Sharing out the kinetic energy in H₈⁷⁺ as a piece of the face-centred cubic lattice

Nuclei 1–8, each of charge 1, are fixed at (0,0,1), (0,1,0), (0,2,1), (1,0,0), (1,1,1), (1,2,0), (2,1,0) and (2,2,1), in units of 2/√2. An electron in ℝ³, at distances r₁, …, r₈ from them, has H = −½Δ − 1/r₁ − … − 1/r₈ in atomic units. How well do fragments of fewer than 8 nuclei bound its ground energy E from below?

Bounds are rounded outwards (lower ones down, upper ones up). Gaps, and the percentages of them closed, come from the printed bounds.

The point group Cs makes the sites within {1,8}, {2,6} and {4,7} equivalent. The distances are
site | to 1 | to 2 | to 3 | to 4 | to 5 | to 6 | to 7 | to 8
1 | 0 | 2 | 2.83 | 2 | 2 | 3.46 | 3.46 | 4
2 | 2 | 0 | 2 | 2 | 2 | 2 | 2.83 | 3.46
3 | 2.83 | 2 | 0 | 3.46 | 2 | 2 | 3.46 | 2.83
4 | 2 | 2 | 3.46 | 0 | 2 | 2.83 | 2 | 3.46
5 | 2 | 2 | 2 | 2 | 0 | 2 | 2 | 2

If H is an average of Hamiltonians with charges on fewer sites, E is at least the average of their ground energies, since H's ground state is a trial state for each of these fragments. If each fragment's weight is shared among its images under Cs, it's enough to match the total charges 2 on {1,8}, 2 on {2,6}, 1 on {3}, 2 on {4,7} and 1 on {5}. Single atoms do best with charge 8 each and the weights 1/4, 1/4, 1/8, 1/4 and 1/8, which gives E ≥ −32. For more sites, a search with linear programs picks weights, and charges in steps of 0.5. Beyond pairs it skips some sets of sites, favouring the most spread out. Pairs are certified in spheroidal coordinates, larger fragments by Birman–Schwinger.

With nearest-neighbour pairs:
−½Δ − 4/r₁ − 4/r₂ (sites 2 apart) ≥ −10.05, weight 1/2
−½Δ − 4/r₃ − 4/r₅ (sites 2 apart) ≥ −10.05, weight 1/4
−½Δ − 4/r₄ − 4/r₇ (sites 2 apart) ≥ −10.05, weight 1/4
The charges add up: (1/2)(4) = 2 on {1,8}; (1/2)(4) = 2 on {2,6}; (1/4)(4) = 1 on {3}; (1/4)(8) = 2 on {4,7}; (1/4)(4) = 1 on {5}. So E ≥ −(1/2)(10.05) − (1/4)(10.05) − (1/4)(10.05) ≥ −10.05.

With all pairs:
−½Δ − 4/r₁ − 4/r₆ (sites 3.46 apart) ≥ −9.16, weight 1/4
−½Δ − 4/r₁ − 4/r₇ (sites 3.46 apart) ≥ −9.16, weight 1/4
−½Δ − 4/r₂ − 4/r₅ (sites 2 apart) ≥ −10.05, weight 1/4
−½Δ − 4/r₃ − 4/r₄ (sites 3.46 apart) ≥ −9.16, weight 1/4
The charges add up: (1/4)(4) + (1/4)(4) = 2 on {1,8}; (1/4)(4) + (1/4)(4) = 2 on {2,6}; (1/4)(4) = 1 on {3}; (1/4)(4) + (1/4)(4) = 2 on {4,7}; (1/4)(4) = 1 on {5}. So E ≥ −(1/4)(9.16) − (1/4)(9.16) − (1/4)(10.05) − (1/4)(9.16) ≥ −9.39.

With triples:
−½Δ − 2.5/r₁ − 2.5/r₃ − 2.5/r₇ (sites 2.83, 3.46, 3.46 apart) ≥ −4.81, weight 2/5
−½Δ − 2.5/r₁ − 2.5/r₅ − 2.5/r₆ (sites 2, 3.46, 2 apart) ≥ −5.71, weight 4/15
−½Δ − 3/r₁ − 3/r₅ − 3/r₇ (sites 2, 3.46, 2 apart) ≥ −7.57, weight 1/9
−½Δ − 3/r₂ − 3/r₄ − 3/r₆ (sites 2, 2, 2.83 apart) ≥ −7.60, weight 2/9
The charges add up: (2/5)(2.5) + (4/15)(2.5) + (1/9)(3) = 2 on {1,8}; (4/15)(2.5) + (2/9)(6) = 2 on {2,6}; (2/5)(2.5) = 1 on {3}; (2/5)(2.5) + (1/9)(3) + (2/9)(3) = 2 on {4,7}; (4/15)(2.5) + (1/9)(3) = 1 on {5}. So E ≥ −(2/5)(4.81) − (4/15)(5.71) − (1/9)(7.57) − (2/9)(7.60) ≥ −5.98.

With quadruples:
−½Δ − 2/r₁ − 2/r₂ − 2/r₆ − 2/r₇ (sites 2, 3.46, 3.46, 2, 2.83, 2 apart) ≥ −4.95, weight 1/2
−½Δ − 2/r₁ − 2/r₃ − 2/r₅ − 2/r₇ (sites 2.83, 2, 3.46, 2, 3.46, 2 apart) ≥ −5.10, weight 1/2
The charges add up: (1/2)(2) + (1/2)(2) = 2 on {1,8}; (1/2)(4) = 2 on {2,6}; (1/2)(2) = 1 on {3}; (1/2)(2) + (1/2)(2) = 2 on {4,7}; (1/2)(2) = 1 on {5}. So E ≥ −(1/2)(4.95) − (1/2)(5.10) ≥ −5.03.

All 8 nuclei together, with 9 Sturmian shells each, give −4.210 ≤ E ≤ −4.198 in 2.6 s. Gaps are measured from −4.198.
fragments | site sets tried | lower | gap/(−E) | previous gap closed | added time
atoms | 5 | −32 | 662% | – | –
nearest-neighbour pairs | 10 | −10.05 | 139% | 79% | 0.2 s
all pairs | 16 | −9.39 | 124% | 11% | 0.3 s
triples | 15 | −5.98 | 42% | 66% | 23 s
quadruples | 13 | −5.03 | 20% | 53% | 27 s

By weight, the chosen pairs are 3.10 apart, against 2.50 over all 28 pairs. Searching again without one pair and its equivalents takes −9.39 to −9.45 for {3,4}, −9.41 for {1,6}, −9.39 for {1,7} and −9.39 for {2,5}. The pair bound lets each fragment choose its own state, with these uncertified moments:
state | ⟨−½Δ⟩ | ⟨1/r⟩ at 1,8 | ⟨1/r⟩ at 2,6 | ⟨1/r⟩ at 3 | ⟨1/r⟩ at 4,7 | ⟨1/r⟩ at 5
{1,6}, charges 4, 4 | 8.00 | 2.14 | 2.14 | – | – | –
{1,7}, charges 4, 4 | 8.00 | 2.14 | – | – | 2.14 | –
{2,5}, charges 4, 4 | 7.79 | – | 2.23 | – | – | 2.23
{3,4}, charges 4, 4 | 8.00 | – | – | 2.14 | 2.14 | –
all 8 | 0.70 | 0.476 | 0.675 | 0.530 | 0.564 | 0.940
On average they pay 7.95 of kinetic energy for 17.3 of attraction, where the real state pays 0.70 for 4.9.

The nuclei repel by at least 11.89, so the −10.05 from nearest-neighbour pairs, unlike the atoms' bound, puts this geometry above −0.5, the energy of hydrogen and 7 distant bare nuclei.